Bottom of the lowest band, from local energies, in an oblique lattice with plane group p1

A particle in the infinite continuum has H = −∇² + V, where

V = −0.8 C₁ + 0.5 C₂ + 0.4 C₃
C₁ = cos x
C₂ = cos y
C₃ = sin(x − y)

The coordinates are the phases bᵢ·r of the cell's reciprocal basis, so ∇² = ∂x² + 0.5∂x∂y + 1.5∂y², with energies in units of ħ²b₁²/2m. Reciprocal vectors G = (h, j) have integer entries, and |G|² = h² + 0.5hj + 1.5j². Bound the least energy E₀, which is measured from V's mean.

Bounds are rounded outwards (lower ones down, upper ones up). Percentages come from the printed numbers.

Term by term V ≥ −(0.8×1 + 0.5×1 + 0.4×1) = −1.7, and subdividing the cell proves V ≥ v = −1.5. To improve on E₀ ≥ −1.5, write H = (∇ + ∇S)†·(∇ + ∇S) + ε, with S real and periodic. Here ε = V + ∇²S − |∇S|² is the local energy of exp(−S). The first term is nonnegative and annihilates exp(−S), so min ε ≤ E₀ ≤ max ε (Barta).

Build S from C₁, C₂ and C₃. Each symmetrized wave C below has −∇²C = tC, so its coefficient in ∇Cᵢ·∇Cⱼ is that in CᵢCⱼ times (tᵢ + tⱼ − t)/2.

wave | t | size at most
C₁ | 1 | 1
C₂ | 1.5 | 1
C₃ | 2 | 1
C₄ = sin x | 1 | 1
C₅ = sin y | 1.5 | 1
C₆ = cos(x − y) | 2 | 1
C₇ = cos(x + y) | 3 | 1
C₈ = cos 2x | 4 | 1
C₉ = sin(2x − y) | 4.5 | 1
C₁₀ = sin(x − 2y) | 6 | 1
C₁₁ = cos 2y | 6 | 1
C₁₂ = cos(2x − 2y) | 8 | 1

C₁² = 1/2 + (1/2) C₈, so |∇C₁|² = 1/2 − (1/2) C₈
C₁C₂ = (1/2) C₆ + (1/2) C₇, so ∇C₁·∇C₂ = (1/8) C₆ − (1/8) C₇
C₁C₃ = −(1/2) C₅ + (1/2) C₉, so ∇C₁·∇C₃ = −(3/8) C₅ − (3/8) C₉
C₂² = 1/2 + (1/2) C₁₁, so |∇C₂|² = 3/4 − (3/4) C₁₁
C₂C₃ = (1/2) C₄ + (1/2) C₁₀, so ∇C₂·∇C₃ = (5/8) C₄ − (5/8) C₁₀
C₃² = 1/2 − (1/2) C₁₂, so |∇C₃|² = 1 + C₁₂

For S = s₁C₁ + s₂C₂ + s₃C₃, ε has mean −0.5 s₁² − 0.75 s₂² − s₃², and its terms include C₁ times −0.8 − s₁, C₂ times 0.5 − 1.5 s₂ and C₃ times 0.4 − 2 s₃.

The coefficients −0.8, 1/3 and 0.2 would make ∇²S cancel V. Tuned for a term-by-term estimate, S = −0.28 C₁ + 0.29 C₂ + 0.2 C₃ gives
ε = −0.142275 − 0.52 C₁ + 0.065 C₂ − 0.0725 C₄ − 0.042 C₅ + 0.0203 C₆ − 0.0203 C₇ + 0.0392 C₈ − 0.042 C₉ + 0.0725 C₁₀ + 0.063075 C₁₁ − 0.04 C₁₂.
The waves add up to at most 0.9969 in size, so E₀ ≥ −1.140.

Tuned for the true minimum, S = −0.43 C₁ + 0.22 C₂ + 0.16 C₃ gives
ε = −0.15435 − 0.37 C₁ + 0.17 C₂ + 0.08 C₃ − 0.044 C₄ − 0.0516 C₅ + 0.02365 C₆ − 0.02365 C₇ + 0.09245 C₈ − 0.0516 C₉ + 0.044 C₁₀ + 0.0363 C₁₁ − 0.0256 C₁₂.
At (0, π), ε ≈ −0.591, and subdivision proves −0.603 ≤ ε ≤ 0.57 everywhere.

Since min ε is concave in S, it can be maximized numerically, and then proved by subdivision. The listed waves join S in order of their terms' sizes in the last ε above. The shortfall is measured from the upper end of −0.3852 ≤ E₀ ≤ −0.3851, which Ritz's method and a Schur complement give in 441 fully symmetric functions (the ground state is positive, so it has that symmetry).

waves in S | rounded coefficients of C₁, C₂, C₃ | E₀ ≥ | relative shortfall | time
C₁, C₂ and C₃ | −0.43, 0.22, 0.16 | −0.603 | 57% | 59 ms
+ C₅, C₈ | −0.60, 0.25, 0.14 | −0.519 | 35% | 55 ms
+ C₄, C₉, C₁₀ | −0.61, 0.27, 0.16 | −0.500 | 30% | 57 ms
+ C₆, C₇, C₁₁, C₁₂ | −0.60, 0.29, 0.18 | −0.439 | 14% | 75 ms
+ 12 more from the previous row's ε | −0.64, 0.30, 0.20 | −0.415 | 7.8% | 0.2 s
+ 24 more from the previous row's ε | −0.67, 0.30, 0.20 | −0.400 | 3.9% | 0.5 s

Add one wave to C₁, C₂ and C₃ and optimize again, for six of the nine others. C₅ with a rounded coefficient of −0.018 gives E₀ ≥ −0.588 (removing 6.9% of the shortfall), C₈ with 0.033 gives −0.542 (28%), C₉ with −0.0069 gives −0.587 (7.3%) and C₁₁ with 0.014 gives −0.559 (20%). C₄ and C₁₀ each remove little or nothing.

Second-order perturbation theory gives −0.8²×(1/2)/1 − 0.5²×(1/2)/1.5 − 0.4²×(1/2)/2 ≈ −0.4433, which is provably too low, by about 15% of |E₀|.